Temple's bound with a proved gap for a 14-site piece of the square lattice in the Hubbard model

The sites, with one orbital each, lie on a square grid:

 1   2   3   4
 5       6   7
 8   9  10  11
    12  13  14

The 18 nearest-neighbour bonds are 1–2–3–4, 6–7, 8–9–10–11, 12–13–14, 1–5, 3–6, 4–7, 5–8, 6–10, 7–11, 9–12, 10–13 and 11–14. The Hamiltonian is H = −t Σ hᵢⱼ + U Σ nᵢ↑nᵢ↓, where hᵢⱼ = Σσ (c†ᵢσ cⱼσ + h.c.) hops along a bond. Here t = 1 and U = 4, so energies are in units of t.

With five electrons and total spin 1/2, this finite lattice model has 19,110 multiplets, with energies E₀ ≤ E₁ ≤ …. We bound E₀ from both sides, using only products of the Hamiltonian with vectors.

Bounds are rounded outwards: lower ones (including Temple's ρ) down, and upper ones (the mean energies) up. Differences and percentages come from the printed numbers.

Temple's inequality says that a state with mean energy m and variance σ² gives E₀ ≥ m − σ²/(ρ − m), provided that m < ρ ≤ E₁. It follows from ⟨(H − E₀)(H − ρ)⟩ ≥ 0. A Ritz value for E₁ is an upper bound, so it can't serve as ρ. But the repulsion is positive, so no level Eⱼ falls as U grows, and at U = 0 all are known. The one-electron levels are ±2.8426, ±2.0580, ±1.7879, ±1.1036, ±1, ±0.5198 and 0 (twice). Listing their occupations from the lowest up, the free doublets begin:

level | occupations | energy
E₀ | 221 | −11.5891
E₁ | 212 | −11.3190
E₂ | 2201 | −10.9048
E₃ | 22001 | −10.8012
E₄–E₅ | 2111 | −10.6347
E₆ | 122 | −10.5344
E₇–E₈ | 21101 | −10.5311
E₉ | 2021 | −10.3646
E₁₀ | 220001 | −10.3210
E₁₁ | 20201 | −10.2610
E₁₂–E₁₃ | 211001 | −10.0509

The free E₁ gives ρ = −11.319, but at U = 4 the best trial state has m = −10.5676074, which is above it. So start from E₁₂ ≥ −10.051 and raise U in steps, with the start and the steps planned from the numerical low spectrum up to the final U. Eⱼ ≥ x means that at most j levels lie below x, so finding i of them in a window under x leaves at most j − i below the window, there and at all larger U. Residuals verify each value to 10⁻⁴ (0.5 s in all, without the planning).

U | known | eigenvalues found below that | conclusion
0.45 | E₁₂ ≥ −10.051 | −10.0586, −10.0870, −10.16091 | E₉ ≥ −10.162
0.8 | E₉ ≥ −10.162 | −10.1692, −10.2074, −10.2421, −10.2920, −10.3549, −10.4394 | E₃ ≥ −10.440
1.1 | E₃ ≥ −10.440 | −10.4457 | E₂ ≥ −10.446
3.1 | E₂ ≥ −10.446 | −10.4535 | E₁ ≥ −10.454

So ρ = −10.454 is valid at U = 4, whereas such a chain from E₁₀ or E₁₁ is estimated to end near −10.76 or −10.73. The trial states are Lanczos vectors grown from the free ground doublet, which has Σ⟨nᵢ↑nᵢ↓⟩ = 0.0049 + 0.0185 + 0.0719 + 0.0307 + 0.0011 + 0.0444 + 0.0464 + 0.0092 + 0.0454 + 0.0650 + 0.0251 + 0.0217 + 0.0443 + 0.0100 = 0.4386, and so m ≈ −11.5891 + 4×0.4386. The tridiagonal matrix begins with −9.83, −1.64, 1.05, 2.14, −0.02 on its diagonal and 2.30, 3.38, 6.57, 5.08 beside it. Lehmann's bound is Temple's for the vector of the same Krylov space that makes it highest. Widths are shares of the 0.734 that m gains in all.

Lanczos steps | m ≥ E₀ | σ² | ρ − m | Temple | width | Lehmann | width
0 | −9.834 | 5.28 | −0.620 | no bound | – | no bound | –
1 | −10.435 | 0.729 | −0.019 | no bound | – | no bound | –
2 | −10.5054 | 0.287 | 0.0514 | −16.1 | 762% | −14.9 | 599%
3 | −10.5387 | 0.0988 | 0.0847 | −11.71 | 160% | −11.36 | 112%
4 | −10.55178 | 0.05456 | 0.09778 | −11.11 | 76% | −10.87 | 43%
6 | −10.5630 | 0.0172 | 0.1090 | −10.73 | 23% | −10.636 | 9.9%
8 | −10.566 | 0.00564 | 0.112 | −10.617 | 6.9% | −10.588 | 3.0%
10 | −10.5673 | 0.00149 | 0.1133 | −10.581 | 1.9% | −10.5733 | 0.82%
12 | −10.567545 | 0.000279 | 0.113545 | −10.5701 | 0.35% | −10.5689 | 0.18%
15 | −10.567599 | 0.000035 | 0.113599 | −10.56791 | 0.042% | −10.56775 | 0.021%
20 | −10.5676074 | 0.0000011 | 0.1136074 | −10.567618 | 0.0014% | −10.567613 | 0.00076%

Taking E₀ ≈ −10.5676074, after six steps the upper bound is off by 0.0046 and Temple's by 0.16. The inequality allows the admixed states to sit at ρ, 0.114 above E₀, while their typical excitation energy σ²/(m − E₀) is 0.0172/0.0046 ≈ 3.7. The numerical E₁ ≈ −10.319 in place of ρ would narrow Temple's last bracket by a factor of 2.19. Temple's last bound is −10.567618, and Lehmann's best gives −10.567613 ≤ E₀ ≤ −10.5676074. This doublet is nondegenerate, with the next at least 0.1136074 higher.